Three-index conditions on a few orbitals: HBSiH⁻, (8e, 8o)

The model geometry is planar Cs, with these bond lengths in Å: B–Si 1.66; B–H1 1.14; Si–H2 1.25. Angles: H1–B–Si 147°, H2–Si–B 158°. Dihedral: H1–B–Si–H2 0°. H is the Coulomb Hamiltonian of 8 electrons in the 8 natural orbitals of a ¹A′ CASSCF/cc-pVDZ solution, with 7 inner orbitals (6 a′, 1 a″) kept full. This finite model is defined by its integrals in double precision, and its lower bounds say nothing about the continuum.

Orbitals (Cs labels; main atomic weights):
1 (a′): σ(Si–H2); H2 1s 42%, Si 3s 38%
2 (a′): σ(B–Si); Si 3p 41%, B 2p 25%, B 2s 14%
3 (a″): π(B–Si); Si 3p 60%, B 2p 39%
4 (a′): in-plane π(B–Si); Si 3p 53%, B 2p 35%
5 (a′): in-plane π*(B–Si); B 2p 46%, Si 3p 31%
6 (a″): π*(B–Si); B 2p 58%, Si 3p 38%
7 (a′): σ*(B–Si, Si–H2); Si 3s 38%, B 2p 19%, B 2s 12%, non-valence 10%
8 (a′): σ*(B–Si, Si–H2); Si 3p 45%, H2 1s 21%, non-valence 17%

The determinant Φ with occupations |22220000⟩ lies at −314.5791 hartree. E is H's lowest singlet eigenvalue, in millihartree (mEh) from there, and −E will be called the correlation energy. On which orbitals must T1 and T2′ be imposed to mend the DQG lower bound?

Energy bounds are rounded outwards (lower ones down, upper ones up). The gaps and percentages that follow come from the printed numbers.

⟨H⟩ is linear in the one- and two-electron density matrices (the moments), so its minimum under conditions that every state obeys is a lower bound, here certified in interval arithmetic. The minimizing moments are called the optimum. With annihilators a, occupations n = a†a and their total N, ⟨B†B⟩ ≥ 0 for any linear combination B of monomials aa (D), a†a† (Q) or a†a (G). For aaa (T1) or a†aa (T2), the three-electron terms cancel in ⟨B†B + BB†⟩ ≥ 0. T2′ is ⟨B†B + CC†⟩ ≥ 0, where C is of type a†aa and B adds single annihilators to it. The moments are spin-invariant, and obey the sum rules ⟨X(N − 8)⟩ = ⟨XS_z⟩ = 0 for X = 1 or a†a.

Full CI (924 ¹A′ functions) gives a state Ψ with the leading weights |22220000⟩ 0.882, |22202000⟩ 0.038, |22111100⟩ 0.023, |22020200⟩ 0.017, |21120110⟩ 0.0071, |21211010⟩ 0.0047 and occupations 1.984, 1.969, 1.918, 1.880, 0.123, 0.079, 0.038, 0.010. Ψ proves E ≤ −96.404 and is numerically exact, so a lower bound's gap to that is its own slack. DQG gives E ≥ −109.16 in 0.7 s, a gap of 12.756 mEh, or 13% of the correlation energy.

Restricted to k orbitals, T1 and T2′ are matrices with one row for each operator, or k(2k² − k + 1) spin-adapted rows. The DQG optimum, with (uncertified) occupations 1.977, 1.964, 1.903, 1.860, 0.151, 0.089, 0.041, 0.015, violates them by over 10⁻⁵ on 3 of the 28 pairs, 36 of the 56 triples and 68 of the 70 quadruples of orbitals. An eigenvalue is the least value of a condition's mean square over B with coefficients of norm 1. Each line below adds the conditions on one of the most violated sets to DQG, or on all sets of a size at once, as separate matrices.
orbitals | rows | lowest eigenvalue | E ≥ | DQG gap closed
{3,6} | 14 | −0.0012 | −109.16 | 0%
{1,2} | 14 | −0.00038 | −109.16 | 0%
{3,6,7} | 48 | −0.0033 | −109.11 | 0.4%
{2,3,6} | 48 | −0.0026 | −109.13 | 0.2%
{1,4,6} | 48 | −0.0025 | −109.14 | 0.2%
{3,5,6,7} | 116 | −0.0050 | −109.01 | 1.2%
{2,4,5,7} | 116 | −0.0044 | −108.95 | 1.6%
{3,4,6,7} | 116 | −0.0041 | −109.05 | 0.9%
{2,3,6,7} | 116 | −0.0041 | −109.01 | 1.2%
all pairs | 392 | – | −109.16 | 0%
all triples | 2688 | – | −108.88 | 2.2%
all quadruples | 8120 | – | −107.84 | 10%

Now grow the best of those quadruples, 2 [σ(B–Si)], 4 [in-plane π(B–Si)], 5 [in-plane π*(B–Si)] and 7 [σ*(B–Si, Si–H2)], by adding each time the orbital that exposes the lowest eigenvalue. The DQG optimum violates T1 on the set. Take B₁ = a₇↑a₅↓a₅↑, B₂ = a₇↑a₄↓a₄↑, B₃ = a₅↑a₄↓a₂↑ and B₄ = a₇↑a₄↓a₂↑ (braces are anticommutators).
rounded mean of | Ψ | DQG
{B₁†, B₁} = n₅↑n₅↓n₇↑ + (1−n₅↑)(1−n₅↓)(1−n₇↑) = 1 − n₅↑ − n₅↓ − n₇↑ + n₅↑n₅↓ + n₅↑n₇↑ + n₅↓n₇↑ | 0.9090 | 0.8970
{B₂†, B₂} = n₄↑n₄↓n₇↑ + (1−n₄↑)(1−n₄↓)(1−n₇↑) | 0.0536 | 0.0591
{B₃†, B₃} = n₂↑n₄↓n₅↑ + (1−n₂↑)(1−n₄↓)(1−n₅↑) | 0.0157 | 0.0178
{B₄†, B₄} = n₂↑n₄↓n₇↑ + (1−n₂↑)(1−n₄↓)(1−n₇↑) | 0.0065 | 0.0017
{B₁†, B₂} = [n₇↑ + (1−n₇↑)]a†₅↑a†₅↓a₄↓a₄↑ = a†₅↑a†₅↓a₄↓a₄↑ | −0.1948 | −0.2157
{B₁†, B₃} = [n₅↑ + (1−n₅↑)]a†₅↓a†₇↑a₄↓a₂↑ = a†₅↓a†₇↑a₄↓a₂↑ | −0.0415 | −0.0373
{B₁†, B₄} = [n₇↑ + (1−n₇↑)]a†₅↑a†₅↓a₄↓a₂↑ = a†₅↑a†₅↓a₄↓a₂↑ | −0.0063 | −0.0022
{B₂†, B₃} = [n₄↓ + (1−n₄↓)]a†₄↑a†₇↑a₅↑a₂↑ = a†₄↑a†₇↑a₅↑a₂↑ | 0.0162 | 0.0181
{B₂†, B₄} = [n₄↓n₇↑ − (1−n₄↓)(1−n₇↑)]a†₄↑a₂↑ = −(1 − n₄↓ − n₇↑)a†₄↑a₂↑ | 0.0038 | 0.0046
{B₃†, B₄} = [n₂↑n₄↓ − (1−n₂↑)(1−n₄↓)]a†₅↑a₇↑ = −(1 − n₂↑ − n₄↓)a†₅↑a₇↑ | 0.0001 | −0.0005
For B = B₁ + 4B₂ − 2B₃ − 5B₄, the last column gives ⟨B†B + BB†⟩ = 0.8970 + 16×0.0591 + 4×0.0178 + 25×0.0017 − 8×0.2157 + 4×0.0373 + 10×0.0022 − 16×0.0181 − 40×0.0046 − 20×0.0005 = −0.0817, against 0.2533 in Ψ.
The DQG optimum violates T2′ on the set. Take B₁ = a†₂↓a₄↑a₂↑ and B₂ = a†₇↓a₇↑a₂↑.
rounded mean of | Ψ | DQG
{B₁†, B₁} = n₂↑(1−n₂↓)n₄↑ + (1−n₂↑)n₂↓(1−n₄↑) = n₂↓ − n₂↑n₂↓ + n₂↑n₄↑ − n₂↓n₄↑ | 0.0081 | 0.0062
{B₂†, B₂} = n₂↑n₇↑(1−n₇↓) + (1−n₂↑)(1−n₇↑)n₇↓ | 0.0046 | 0.0008
{B₁†, B₂} = [n₂↑ + (1−n₂↑)]a†₄↑a†₇↓a₇↑a₂↓ = a†₄↑a†₇↓a₇↑a₂↓ | 0.0020 | 0.0029
In the last column the cross term's size exceeds the Cauchy–Schwarz limit √(0.0062×0.0008) = 0.0022. For B = B₁ − 2B₂, ⟨B†B + BB†⟩ = 0.0062 + 4×0.0008 − 4×0.0029 = −0.0022, against 0.0185 in Ψ. With 116 rows on {2,4,5,7} (0.9 s), E ≥ −108.95: 1.6% of the DQG gap is closed.

Adding orbital 1, 3, 6 or 8 would expose an eigenvalue of −0.0066, −0.0026, −0.0053 or −0.0035, so 1 [σ(Si–H2)] is next. The previous optimum violates T1 on the enlarged set. Take B₁ = a₅↑a₂↑a₁↓, B₂ = a₇↑a₁↓a₁↑, B₃ = a₇↑a₄↑a₁↓ and B₄ = a₇↑a₂↑a₁↓.
rounded mean of | Ψ | optimum
{B₁†, B₁} = n₁↓n₂↑n₅↑ + (1−n₁↓)(1−n₂↑)(1−n₅↑) = 1 − n₁↓ − n₂↑ − n₅↑ + n₁↓n₂↑ + n₁↓n₅↑ + n₂↑n₅↑ | 0.05821 | 0.07065
{B₂†, B₂} = n₁↑n₁↓n₇↑ + (1−n₁↑)(1−n₁↓)(1−n₇↑) | 0.01624 | 0.01351
{B₃†, B₃} = n₁↓n₄↑n₇↑ + (1−n₁↓)(1−n₄↑)(1−n₇↑) | 0.01228 | 0.01153
{B₄†, B₄} = n₁↓n₂↑n₇↑ + (1−n₁↓)(1−n₂↑)(1−n₇↑) | 0.00551 | 0.00227
{B₁†, B₂} = −[n₁↓ + (1−n₁↓)]a†₂↑a†₅↑a₇↑a₁↑ = −a†₂↑a†₅↑a₇↑a₁↑ | 0.00165 | 0.00199
{B₁†, B₃} = [n₁↓ + (1−n₁↓)]a†₂↑a†₅↑a₇↑a₄↑ = a†₂↑a†₅↑a₇↑a₄↑ | 0.01617 | 0.01784
{B₁†, B₄} = [n₁↓n₂↑ − (1−n₁↓)(1−n₂↑)]a†₅↑a₇↑ = −(1 − n₁↓ − n₂↑)a†₅↑a₇↑ | 0.00306 | 0.00152
{B₂†, B₃} = −[n₁↓n₇↑ − (1−n₁↓)(1−n₇↑)]a†₁↑a₄↑ = (1 − n₁↓ − n₇↑)a†₁↑a₄↑ | −0.00124 | −0.00129
{B₂†, B₄} = −[n₁↓n₇↑ − (1−n₁↓)(1−n₇↑)]a†₁↑a₂↑ = (1 − n₁↓ − n₇↑)a†₁↑a₂↑ | 0.00340 | 0.00358
{B₃†, B₄} = [n₁↓n₇↑ − (1−n₁↓)(1−n₇↑)]a†₄↑a₂↑ = −(1 − n₁↓ − n₇↑)a†₄↑a₂↑ | 0.00272 | 0.00352
For B = B₁ − 2B₂ − 3B₃ + 6B₄, the last column gives ⟨B†B + BB†⟩ = 0.07065 + 4×0.01351 + 9×0.01153 + 36×0.00227 − 4×0.00199 − 6×0.01784 + 12×0.00152 − 12×0.00129 − 24×0.00358 − 36×0.00352 = −0.01470, against 0.17075 in Ψ.
The previous optimum violates T2′ on the enlarged set. Take B₁ = a†₁↓a₅↑a₂↑, B₂ = a†₂↓a₅↑a₁↑, B₃ = a†₄↓a₇↑a₁↑ and B₄ = a†₁↓a₅↑a₁↑, with {B₁†, B₃} = 0.
rounded mean of | Ψ | optimum
{B₁†, B₁} = (1−n₁↓)n₂↑n₅↑ + n₁↓(1−n₂↑)(1−n₅↑) = n₁↓ − n₁↓n₂↑ − n₁↓n₅↑ + n₂↑n₅↑ | 0.01178 | 0.01289
{B₂†, B₂} = n₁↑(1−n₂↓)n₅↑ + (1−n₁↑)n₂↓(1−n₅↑) | 0.00823 | 0.00579
{B₃†, B₃} = n₁↑(1−n₄↓)n₇↑ + (1−n₁↑)n₄↓(1−n₇↑) | 0.00815 | 0.00548
{B₄†, B₄} = n₁↑(1−n₁↓)n₅↑ + (1−n₁↑)n₁↓(1−n₅↑) | 0.00351 | 0.00232
{B₁†, B₂} = −[n₅↑ + (1−n₅↑)]a†₂↑a†₂↓a₁↓a₁↑ = −a†₂↑a†₂↓a₁↓a₁↑ | −0.00348 | −0.00416
{B₁†, B₄} = [(1−n₁↓)n₅↑ − n₁↓(1−n₅↑)]a†₂↑a₁↑ = −(n₁↓ − n₅↑)a†₂↑a₁↑ | 0.00253 | 0.00374
{B₂†, B₃} = −[n₁↑ + (1−n₁↑)]a†₄↓a†₅↑a₇↑a₂↓ = −a†₄↓a†₅↑a₇↑a₂↓ | −0.00155 | −0.00205
{B₂†, B₄} = −[n₁↑n₅↑ − (1−n₁↑)(1−n₅↑)]a†₁↓a₂↓ = (1 − n₁↑ − n₅↑)a†₁↓a₂↓ | 0.00140 | 0.00122
{B₃†, B₄} = −[n₁↑ + (1−n₁↑)]a†₁↓a†₇↑a₅↑a₄↓ = −a†₁↓a†₇↑a₅↑a₄↓ | 0.00028 | 0.00037
For B = 2B₁ + 2B₂ + B₃ − 4B₄, the last column gives ⟨B†B + BB†⟩ = 4×0.01289 + 4×0.00579 + 0.00548 + 16×0.00232 − 8×0.00416 − 16×0.00374 − 4×0.00205 − 16×0.00122 − 8×0.00037 = −0.00648, against 0.04519 in Ψ. With 230 rows on {1,2,4,5,7} (1.2 s), E ≥ −107.78: 11% of the DQG gap is closed.

Adding orbital 3, 6 or 8 would expose an eigenvalue of −0.0040, −0.0062 or −0.0065, so 8 [σ*(B–Si, Si–H2)] is next. The previous optimum violates T1 on the enlarged set. Take B₁ = a₇↑a₅↑a₁↑, B₂ = a₈↑a₅↑a₁↑ and B₃ = a₇↑a₅↑a₂↑.
rounded mean of | Ψ | optimum
{B₁†, B₁} = n₁↑n₅↑n₇↑ + (1−n₁↑)(1−n₅↑)(1−n₇↑) = 1 − n₁↑ − n₅↑ − n₇↑ + n₁↑n₅↑ + n₁↑n₇↑ + n₅↑n₇↑ | 0.0051 | 0.0033
{B₂†, B₂} = n₁↑n₅↑n₈↑ + (1−n₁↑)(1−n₅↑)(1−n₈↑) | 0.0038 | 0.0024
{B₃†, B₃} = n₂↑n₅↑n₇↑ + (1−n₂↑)(1−n₅↑)(1−n₇↑) | 0.0026 | 0.0019
{B₁†, B₂} = [n₁↑n₅↑ − (1−n₁↑)(1−n₅↑)]a†₇↑a₈↑ = −(1 − n₁↑ − n₅↑)a†₇↑a₈↑ | 0.0019 | 0.0022
{B₁†, B₃} = [n₅↑n₇↑ − (1−n₅↑)(1−n₇↑)]a†₁↑a₂↑ = −(1 − n₅↑ − n₇↑)a†₁↑a₂↑ | −0.0009 | 0.0005
{B₂†, B₃} = [n₅↑ + (1−n₅↑)]a†₁↑a†₈↑a₇↑a₂↑ = a†₁↑a†₈↑a₇↑a₂↑ | −0.0018 | −0.0023
For B = B₁ − B₂ − B₃, the last column gives ⟨B†B + BB†⟩ = 0.0033 + 0.0024 + 0.0019 − 2×0.0022 − 2×0.0005 − 2×0.0023 = −0.0024, against 0.0059 in Ψ.
The previous optimum violates T2′ on the enlarged set. Take B₁ = a†₈↓a₈↑a₇↑ and B₂ = a†₈↓a₈↑a₅↑.
rounded mean of | Ψ | optimum
{B₁†, B₁} = n₇↑n₈↑(1−n₈↓) + (1−n₇↑)(1−n₈↑)n₈↓ = n₈↓ + n₇↑n₈↑ − n₇↑n₈↓ − n₈↑n₈↓ | 0.0019 | 0.0017
{B₂†, B₂} = n₅↑n₈↑(1−n₈↓) + (1−n₅↑)(1−n₈↑)n₈↓ | 0.0016 | 0.0003
{B₁†, B₂} = [n₈↑(1−n₈↓) − (1−n₈↑)n₈↓]a†₇↑a₅↑ = (n₈↑ − n₈↓)a†₇↑a₅↑ | 0.0008 | 0.0012
In the last column the cross term's size exceeds the Cauchy–Schwarz limit √(0.0017×0.0003) = 0.0007. For B = B₁ − 2B₂, ⟨B†B + BB†⟩ = 0.0017 + 4×0.0003 − 4×0.0012 = −0.0019, against 0.0051 in Ψ. With 402 rows on {1,2,4,5,7,8} (2.9 s), E ≥ −104.17: 39% of the DQG gap is closed.

Adding orbital 3 or 6 would expose an eigenvalue of −0.0029 or −0.0054, so 6 [π*(B–Si)] is next. With 644 rows on {1,2,4,5,6,7,8} (4.4 s), E ≥ −102.86: 49% of the DQG gap is closed.

Orbital 3 [π(B–Si)] comes last. With 968 rows on {1,2,3,4,5,6,7,8} (8.7 s), E ≥ −97.387: 92% of the DQG gap is closed, and 0.983 mEh (1.0% of the correlation energy) is left.

So 7 of the 8 orbitals, with 67% of the rows, bring 54% of what all 8 gain.